Handy–Bessis bounds for the double well x⁶ − 2x⁴

A particle on the whole line has H = ½p² + V, with V = x⁶ − 2x⁴ and ħ = m = 1. V has local minima of −1.19 at x ≈ ±1.15; a local maximum of 0 at x = 0. Bound the lowest level, E₀.

Bounds, including derived ones, are rounded outwards (lower ones down, upper ones up). Widths come from the printed numbers.

The lowest state has no node, so μₜ = ∫xᵗψ dx are the moments of a positive measure. For a test function h, (H − E)h = R with
  R = −0.5h″ + (x⁶ − 2x⁴ − E)h.
At E = E₀, ∫Rψ dx = 0. Taking h = xᵗ for even t gives
  μₜ₊₆ − 2μₜ₊₄ − Eμₜ − 0.5t(t − 1)μₜ₋₂ = 0
With μ₀ = 1, in terms of E, μ₂ and μ₄,
  μ₆ = E + 2μ₄
  μ₈ = 1 + 2E + Eμ₂ + 4μ₄
  μ₁₀ = 2 + 4E + 6μ₂ + 2Eμ₂ + 8μ₄ + Eμ₄
  μ₁₂ = 4 + 8E + E² + 12μ₂ + 4Eμ₂ + 31μ₄ + 4Eμ₄
  μ₁₄ = 8 + 45E + 4E² + 24μ₂ + 8Eμ₂ + E²μ₂ + 118μ₄ + 12Eμ₄

Their Hankel matrix must be positive. For instance,
  μ₂μ₆ − μ₄² = Eμ₂ + 2μ₂μ₄ − μ₄² ≥ 0
  μ₄μ₈ − μ₆² = −E² + μ₄ − 2Eμ₄ + Eμ₂μ₄ ≥ 0
Where that fails, some h has R > 0, which the integral above forbids at E₀. At E = −0.3,
  h = x⁶ − 6x⁴ + 4x² + 21
  h″ = 30x⁴ − 72x² + 8
  R = x¹² − 8x¹⁰ + 16x⁸ + 13.3x⁶ − 58.8x⁴ + 37.2x² + 2.3
R is positive, with minimum 1.3 at x ≈ ±1.14. As h > 0 too, the local energy E + R/h exceeds E, and E₀ > −0.3 (Barta).
At E = 0.7,
  h = x⁶ − 20x⁴ + 150x² − 250
  h″ = 30x⁴ − 240x² + 300
  R = x¹² − 22x¹⁰ + 190x⁸ − 550.7x⁶ + 499x⁴ + 15x² + 25
R is positive, with minimum 25 at x = 0. Here h changes sign at x ≈ ±1.51. Kept only where h < 0, so that hR < 0, the test function is a trial state of energy below E, so E₀ < 0.7.
The table has the best bounds found as more moments are used, each with an exactly checked h. Diagonalization guides the search for E. The interval's width is relative to the first excitation energy, E₁ − E₀ ≈ 0.843.

moments up to | largest parity block | E₀ | width | seconds
x⁶ | 2 | ≥ −1.19 | — | 0.02
x⁸ | 3 | ≥ −1.19 | — | 0.03
x¹⁰ | 3 | ≥ −1.01 | — | 0.03
x¹² | 4 | [−0.19, 0.51] | 0.83 | 0.04
x¹⁴ | 4 | [−0.18, 0.30] | 0.57 | 0.04
x¹⁶ | 5 | [−0.18, 0.15] | 0.39 | 0.04
x²⁰ | 6 | [0.040, 0.096] | 0.066 | 0.05
x²⁴ | 7 | [0.0574, 0.0665] | 0.011 | 0.07
x²⁸ | 8 | [0.0601, 0.06226] | 0.0026 | 0.07
x³² | 9 | [0.06180, 0.06226] | 5.5×10⁻⁴ | 0.09
x⁴⁰ | 11 | [0.0618918, 0.0619000] | 9.7×10⁻⁶ | 0.1

Any positive factor may multiply both the measure and the test function, which changes the recursion. With moments up to x²⁰, and factors scaled to the diagonalized state's size:

factor | E₀ | width
exp(−0.2x²) | [0.052, 0.101] | 0.058
exp(−0.5x²) | [0.050, 0.078] | 0.033
exp(−x²) | [0.039, 0.0658] | 0.032
exp(−0.1x⁴) | [0.0598, 0.0669] | 0.0084
exp(−0.2x⁴) | [0.0589, 0.0630] | 0.0049
exp(−0.5x⁴) | ≤ 0.0658 | —

With the factor exp(−0.2x⁴),
  R = −0.5h″ + 0.8x³h′ + (0.68x⁶ − 2x⁴ + 1.2x² − E)h
  0.68μₜ₊₆ − 2μₜ₊₄ + 0.4(2t + 3)μₜ₊₂ − Eμₜ − 0.5t(t − 1)μₜ₋₂ = 0
At E = 0.05,
  h = x⁸ − 7.7x⁶ + 14x⁴ − 4.2x² + 82
  h′ = 8x⁷ − 46.2x⁵ + 56x³ − 8.4x
  h″ = 56x⁶ − 231x⁴ + 168x² − 8.4
  R = 0.68x¹⁴ − 7.236x¹² + 32.52x¹⁰ − 77.106x⁸ + 98.145x⁶ − 60.96x⁴ + 14.61x² + 0.1
R is positive, with minimum 0.10 at x = 0. Also h > 0, so E₀ > 0.05.
At E = 0.068,
  h = x¹⁰ − 17x⁸ + 100x⁶ − 170x⁴ + 56x² − 943
  h′ = 10x⁹ − 136x⁷ + 600x⁵ − 680x³ + 112x
  h″ = 90x⁸ − 952x⁶ + 3000x⁴ − 2040x² + 112
  R = 0.68x¹⁶ − 13.56x¹⁴ + 111.2x¹² − 444.868x¹⁰ + 934.236x⁸ − 1032.04x⁶ + 554.36x⁴ − 115.408x² + 8.124
R is positive, with minimum 0.17 at x ≈ ±0.412. Here h changes sign at x ≈ ±2.19, so E₀ < 0.068.

moments up to | E₀ with this factor | width | seconds
x⁶ | ≥ −0.42 | — | 0.02
x⁸ | [−0.14, 0.37] | 0.60 | 0.03
x¹⁰ | [−0.14, 0.29] | 0.51 | 0.04
x¹² | [−0.14, 0.14] | 0.33 | 0.03
x¹⁴ | [0.053, 0.14] | 0.10 | 0.03
x¹⁶ | [0.053, 0.0663] | 0.016 | 0.03
x²⁰ | [0.0589, 0.0630] | 0.0049 | 0.04
x²⁴ | [0.06164, 0.06198] | 4.0×10⁻⁴ | 0.04
x²⁸ | [0.061863, 0.061908] | 5.3×10⁻⁵ | 0.05
x³² | [0.0618930, 0.0618974] | 5.2×10⁻⁶ | 0.06
x⁴⁰ | [0.061896307, 0.061896352] | 5.3×10⁻⁸ | 0.1

E₀ is concave in the coefficient of x⁶ in V, with slope ⟨x⁶⟩. The same method gives E₀ ≥ 0.05234313 at 0.99 and E₀ ≥ 0.07117769 at 1.01. The chords to E₀ ≤ 0.061896352 at 1 put ⟨x⁶⟩ in [0.928, 0.956], and diagonalization gives 0.941.

Perturbation theory about the oscillator 2x², whose lowest state is exp(−x²), multiplies that state by 1 + h₁ + h₂ + …, with
  h₁ = (123x² + 18x⁴ − 16x⁶)/192
  h₂ = (73755x² + 74385x⁴ + 9660x⁶ − 15900x⁸ − 576x¹⁰ + 1280x¹²)/368640
Its partial sums, of the terms as rounded, compare with the best bounds on E₀ as follows.

order | energy term | sum | (sum − nearer bound)/(E₁ − E₀)
0 and 1 | 23/64 ≈ 0.3594 | 0.3594 | 0.35
2 | −1639/8192 ≈ −0.2001 | 0.1593 | 0.12
3 | ≈ 0.0338 | 0.1931 | 0.16
4 | ≈ −1.4681 | −1.2750 | −1.6
5 | ≈ 28.2556 | 26.9806 | 32

Let E* be the lowest level for odd states. With test functions x exp(−0.2x⁴) h,
  R = −0.5h″ + (0.8x³ − x⁻¹)h′ + (0.68x⁶ − 2x⁴ + 2x² − E)h
  0.68μₜ₊₆ − 2μₜ₊₄ + 0.4(2t + 5)μₜ₊₂ − Eμₜ − 0.5t(t + 1)μₜ₋₂ = 0
  μ₆ = (25E − 50μ₂ + 50μ₄)/17
  μ₈ = (1275 + 1250E − 2500μ₂ + 425Eμ₂ + 970μ₄)/289
  μ₁₀ = (63750 + 7250E + 57750μ₂ + 21250Eμ₂ − 62000μ₄ + 7225Eμ₄)/4913
At E = 0.84,
  h = x⁸ − 7x⁶ + 15.7x⁴ − 26x² + 91
  h′ = 8x⁷ − 42x⁵ + 62.8x³ − 52x
  h″ = 56x⁶ − 210x⁴ + 188.4x² − 52
  R = 0.68x¹⁴ − 6.76x¹² + 33.076x¹⁰ − 97.52x⁸ + 165.4x⁶ − 141.788x⁴ + 46.84x² + 1.56
R is positive, with minimum 1.5 at x ≈ ±1.02. Also h > 0, so E* > 0.84.
At E = 0.913,
  h = x¹⁰ − 14x⁸ + 69x⁶ − 133x⁴ + 210x² − 750
  h′ = 10x⁹ − 112x⁷ + 414x⁵ − 532x³ + 420x
  h″ = 90x⁸ − 784x⁶ + 2070x⁴ − 1596x² + 420
  R = 0.68x¹⁶ − 11.52x¹⁴ + 84.92x¹² − 346.953x¹⁰ + 835.782x⁸ − 1180.597x⁶ + 928.429x⁴ − 361.73x² + 54.75
R is positive, with minimum 0.93 at x ≈ ±0.676. Here h changes sign at x ≈ ±2.27, so E* < 0.913.
Moments up to x⁴⁰ put E* in [0.90509247, 0.905092558], and E* − E₀ in [0.843196118, 0.843196251].